The scattering length of the tail 1/r⁴ + 1/r⁶ outside a hard core in the s wave, bounded by its Born series

In the continuum in three dimensions, H = −∇² + g v(r) (ħ = 1, mass ½), with v(r) = 1/r⁴ + 1/r⁶ outside a hard core at r = 1, where the wavefunction vanishes. At zero energy and ℓ = 0 the radial function R approaches 1 − a/r. How tightly do N Born terms confine a at g = −6.1 and g = 100, and what changes with v divided by r²?

Bounds are rounded outwards (lower ones down, upper ones up), as is the limit on the eigenvalues x, but coefficients in formulas go to the nearest. Percentages, except shares of μ, come from the printed numbers.

Expand r R = Σ(−g)ⁿfₙ from the free solution f₀ = r − 1. Later orders are bounded and solve −fₙ₊₁″ = v fₙ with fₙ₊₁(1) = 0. Then a = 1 + m₀g − m₁g² + m₂g³ − …, with mₙ = fₙ₊₁(∞).

v f₀ = 1/r³ − 1/r⁴ + 1/r⁵ − 1/r⁶
f₁ = 11/30 − 1/(2r) + 1/(6r²) − 1/(12r³) + 1/(20r⁴)
m₀ = 11/30 ≈ 0.3666667
v f₁ = 11/(30r⁴) − 1/(2r⁵) + 8/(15r⁶) − 7/(12r⁷) + 13/(60r⁸) − 1/(12r⁹) + 1/(20r¹⁰)
f₂ = 391/12600 − 11/(180r²) + 1/(24r³) − 2/(75r⁴) + 7/(360r⁵) − 13/(2520r⁶) + 1/(672r⁷) − 1/(1440r⁸)
m₁ = 391/12600 ≈ 0.03103175
v f₂ = 391/(12600r⁴) − 379/(12600r⁶) + 1/(24r⁷) − 79/(900r⁸) + 11/(180r⁹) − 401/(12600r¹⁰) + 211/(10080r¹¹) − 59/(10080r¹²) + 1/(672r¹³) − 1/(1440r¹⁴)
f₃ = 616601/162162000 − 391/(75600r²) + 379/(252000r⁴) − 1/(720r⁵) + 79/(37800r⁶) − 11/(10080r⁷) + 401/(907200r⁸) − 211/(907200r⁹) + 59/(1108800r¹⁰) − 1/(88704r¹¹) + 1/(224640r¹²)
m₂ = 616601/162162000 ≈ 0.003802377
m₃ ≈ 0.0004905412, m₄ ≈ 0.00006396830, m₅ ≈ 8.362753×10⁻⁶, m₆ ≈ 1.093962×10⁻⁶

These are moments of a positive measure μ on the eigenvalues x of the Birman–Schwinger kernel K = √v (−∇²)⁻¹ √v, and a − 1 = ∫ g dμ/(1 + gx). Here Tr K = 13/60 ≈ 0.21667 and Tr K² = 13/700 ≈ 0.018571, which exceeds each x², so 0 < x < 1/7.3. For g > −7.3, Jensen's inequality for dμ shows that 1 + (11g/30)/(1 + 391g/4620) is below a for repulsion and above it for attraction. For x dμ it gives a ≤ 1 + 11g/30 − (391g²/12600)/(1 + 0.122532g). For (1 − 7.3x)dμ, whose mean is (m₁ − 7.3m₂)/(m₀ − 7.3m₁) ≈ 0.0233660, it gives a ≥ 1 + 0.168954g/(1 + 0.0233660g) + 0.197713g/(1 + 10g/73). With m₀m₂ − m₁² = 534011/1238328000, m₀m₃ − m₁m₂ ≈ 0.000061871 and m₁m₃ − m₂² ≈ 7.6428×10⁻⁷, the two-point Gauss rule sharpens the first formula to 1 + (11g/30 + 0.0215751g²)/(1 + 0.143473g + 0.00177231g²). Decimals are shown rounded, while these formulas, the Born sums and the bounds use unrounded ones. The tables use such rules for N moments, fixing nodes at the ends of the range as needed (Radau, Lobatto), and gaps are relative to a − 1 as found by direct integration.

At g = −6.1 the sector has no bound state, since 6.1 < 7.3:
N | Born sum | lower | upper | gap
1 | −1.237 | −12.61 | −1.23 | 150%
2 | −2.391 | −8.27 | −3.62 | 61%
3 | −3.254 | −7.54 | −5.80 | 23%
4 | −3.934 | −7.21 | −6.516 | 9.1%
5 | −4.474 | −6.84 | −6.6017 | 3.1%
6 | −4.905 | −6.633 | −6.60746 | 0.34%
7 | −5.249 | −6.6090 | −6.6077325 | 0.017%
Direct integration (uncertified) gives −6.6077418, so the four-term sum misses by 35% and the Gauss rule by 1.2%.

At g = 100 the series diverges, its radius being below m₀/m₁ ≈ 11.82:
N | Born sum | lower | upper | gap
1 | 37.67 | 3.49 | 37.7 | 379%
2 | −272.7 | 4.87 | 16.56 | 130%
3 | 3530 | 7.40 | 14.26 | 76%
4 | −45520 | 8.63 | 12.63 | 44%
5 | 594200 | 8.87 | 10.59 | 19%
6 | −7769000 | 9.85 | 10.51 | 7.3%
7 | 1.016×10⁸ | 9.87 | 10.072 | 2.2%
Direct integration (uncertified) gives 10.024, so the upper bound has 65% of the slack at N = 4.

With v divided by r²:
v f₀ = 1/r⁵ − 1/r⁶ + 1/r⁷ − 1/r⁸
f₁ = 3/70 − 1/(12r³) + 1/(20r⁴) − 1/(30r⁵) + 1/(42r⁶)
m₀ = 3/70 ≈ 0.04285714
v f₁ = 3/(70r⁶) + 3/(70r⁸) − 1/(12r⁹) + 1/(20r¹⁰) − 7/(60r¹¹) + 31/(420r¹²) − 1/(30r¹³) + 1/(42r¹⁴)
f₂ = 62221/37837800 − 3/(1400r⁴) − 1/(980r⁶) + 1/(672r⁷) − 1/(1440r⁸) + 7/(5400r⁹) − 31/(46200r¹⁰) + 1/(3960r¹¹) − 1/(6552r¹²)
m₁ = 62221/37837800 ≈ 0.001644414
m₂ ≈ 0.00007573648, m₃ ≈ 3.582479×10⁻⁶
Now Tr K = 31/420 ≈ 0.073810 and Tr K² = 15209/6306300 ≈ 0.0024117, so 0 < x < 1/20. For g > −20, 1 + 0.0134747g/(1 + 0.0130089g) + 0.0293825g/(1 + g/20) ≤ a ≤ 1 + 3g/70 − 0.00164441g²/(1 + 0.0460568g). At g = −6.1 that is 0.65283 ≤ a ≤ 0.65348, around the integrated 0.6532045, a gap of 0.19% instead of 23%. The Gauss rule 1 + (3g/70 + 0.000649152g²)/(1 + 0.0535165g + 0.000286226g²) gives a ≤ 0.6532100. Numerically, the largest x is 1/21.00 instead of 1/7.643, and its share of μ 77% instead of 59%.